Bound states of a waveguide link with two leads

· · · A ·
· B C D ·
E F G H I
J K L M ·
↓ · · N →

The lettered columns are 1, 1, 1, 2 and 2 wide, and the rows, from the top, 2, 2, 2, 1 and 2 high. Each arrow continues its row or column to infinity. With hard walls, bound the eigenvalues λₙ of −∇² below the continuum.

Bounds are rounded outwards (lower ones down, upper ones up). Gaps and binding energies come from the printed numbers.

The leads are 1 and 2 wide, so the continuum's edge is π²/4 = 2.467401. Hersch's method gives each shared border its own number p, and adds p∫ψ² over that border to the energy on one side and −p∫ψ² on the other, which changes nothing in total. Each piece then separates into intervals with these Robin coefficients at their ends (∞ at walls), and λ₁ is at least the lowest piece's level. The table gives each interval's two coefficients and its ground state, with rounded constants and coordinates measured within the piece, and adds up the exact levels, each rounded down.

piece | x ends: ground state | y ends: ground state | level ≥
A | (∞, ∞): sin(πx/2) | (−1.32, ∞): sinh(1.31(2−y)) | 2.467 − 1.706 = 0.761
B | (∞, −0.67): sin(0.963x) | (−0.62, ∞): sinh(0.435(2−y)) | 0.927 − 0.189 = 0.738
C | (0.67, −0.12): cos(0.629x − 0.82) | (−0.24, ∞): sin(0.593(2−y)) | 0.395 + 0.351 = 0.746
D | (0.12, ∞): sin(0.855(2−x)) | (−0.35, 1.32): sin(0.118(2−y) + 0.089) | 0.731 + 0.013 = 0.744
E | (∞, −1.17): sinh(0.726x) | (0.91, ∞): sin(1.13(2−y)) | −0.528 + 1.266 = 0.738
F | (1.17, −0.43): sin(0.435x + 0.36) | (0.75, 0.62): cos(0.743y − 0.79) | 0.189 + 0.551 = 0.740
G | (0.43, 0.01): cos(0.621x − 0.61) | (0.62, 0.24): cos(0.595y − 0.81) | 0.386 + 0.353 = 0.739
H | (−0.01, 1.32): sin(0.572(2−x) + 0.41) | (0.63, 0.35): cos(0.639y − 0.78) | 0.327 + 0.408 = 0.735
I | (−1.32, ∞): sinh(1.31(2−x)) | (∞, ∞): sin(πy/2) | −1.706 + 2.467 = 0.761
J | (∞, −0.59): sin(1.06x) | (3.02, −0.91): sinh(0.615y + 0.21) | 1.133 − 0.379 = 0.754
K | (0.59, −0.34): sin(0.214x + 0.35) | (∞, −0.75): sin(0.845y) | 0.045 + 0.713 = 0.758
L | (0.34, −0.48): cosh(0.564x + 0.70) | (∞, −0.62): sin(1.03y) | −0.318 + 1.057 = 0.739
M | (0.48, ∞): sin(1.01(2−x)) | (0.89, −0.63): sinh(0.526y + 0.68) | 1.015 − 0.278 = 0.737
N | (∞, 1.31): sin(1.20x) | (∞, −0.89): sinh(0.827y) | 1.439 − 0.685 = 0.754

The lead at J, with p = −3.02, has π² − 3.02² ≥ 0.749 and the lead at N, with p = −1.31, has π²/4 − 1.31² ≥ 0.751. So λ₁ ≥ 0.735.

Cutting off a lead 1.5 widths down with a Robin wall of coefficient κ leaves a tail that costs at least its threshold minus κ². So λₙ is at least the smaller of that and the cut region's n-th level, which finite elements bound by Lehmann–Goerisch. The same functions, with tails that decay at the rate κ, give upper bounds. Binding is the edge minus the upper bound.

n | widest lead's κ | lower | upper | binding/edge | gap/binding
1 | 1.291 | 0.799204 | 0.799210 | 67.6% | 0.00036%
2 | 0.819 | 1.79634 | 1.79637 | 27.2% | 0.0045%
3 | 0.7333 | 1.92942 | 1.92947 | 21.8% | 0.0093%
4 | 0.2067 | 2.42459 | 2.42464 | 1.73% | 0.12%

Neumann cuts at the arrows' tails (Robin ones in narrower leads) leave level 5 at or above 2.983, so exactly four levels lie below the edge. The maps give the trial probabilities in percent (uncertified), with the sign of ψ, or ± where both signs matter.

n = 1, with under 1% in the leads:
 ·  ·  · <1  ·
 ·  2  9 13  ·
 1 10 24 32  1
<1  1  2  4  ·
 ·  ·  ·  1  ·

n = 2, with 1% in the leads:
  ·   ·   ·  +3   ·
  ·  +2 +14 +33   ·
 −1  −6  ±8 ±10  <1
 −1  −2  −4 −10   ·
  ·   ·   ·  −5   ·

n = 3, with 1% in the leads:
  ·   ·   ·  <1   ·
  ·  −2  −2  +3   ·
 −6 −24  −9 +28  +5
 −1  −3  ±1  +9   ·
  ·   ·   ·  +6   ·

n = 4, with 49% in the leads:
  ·   ·   ·  +1   ·
  ·  +1  +3  ±2   ·
 <1  <1  ±1  −8  −2
 <1  <1  <1  +3   ·
  ·   ·   · +30   ·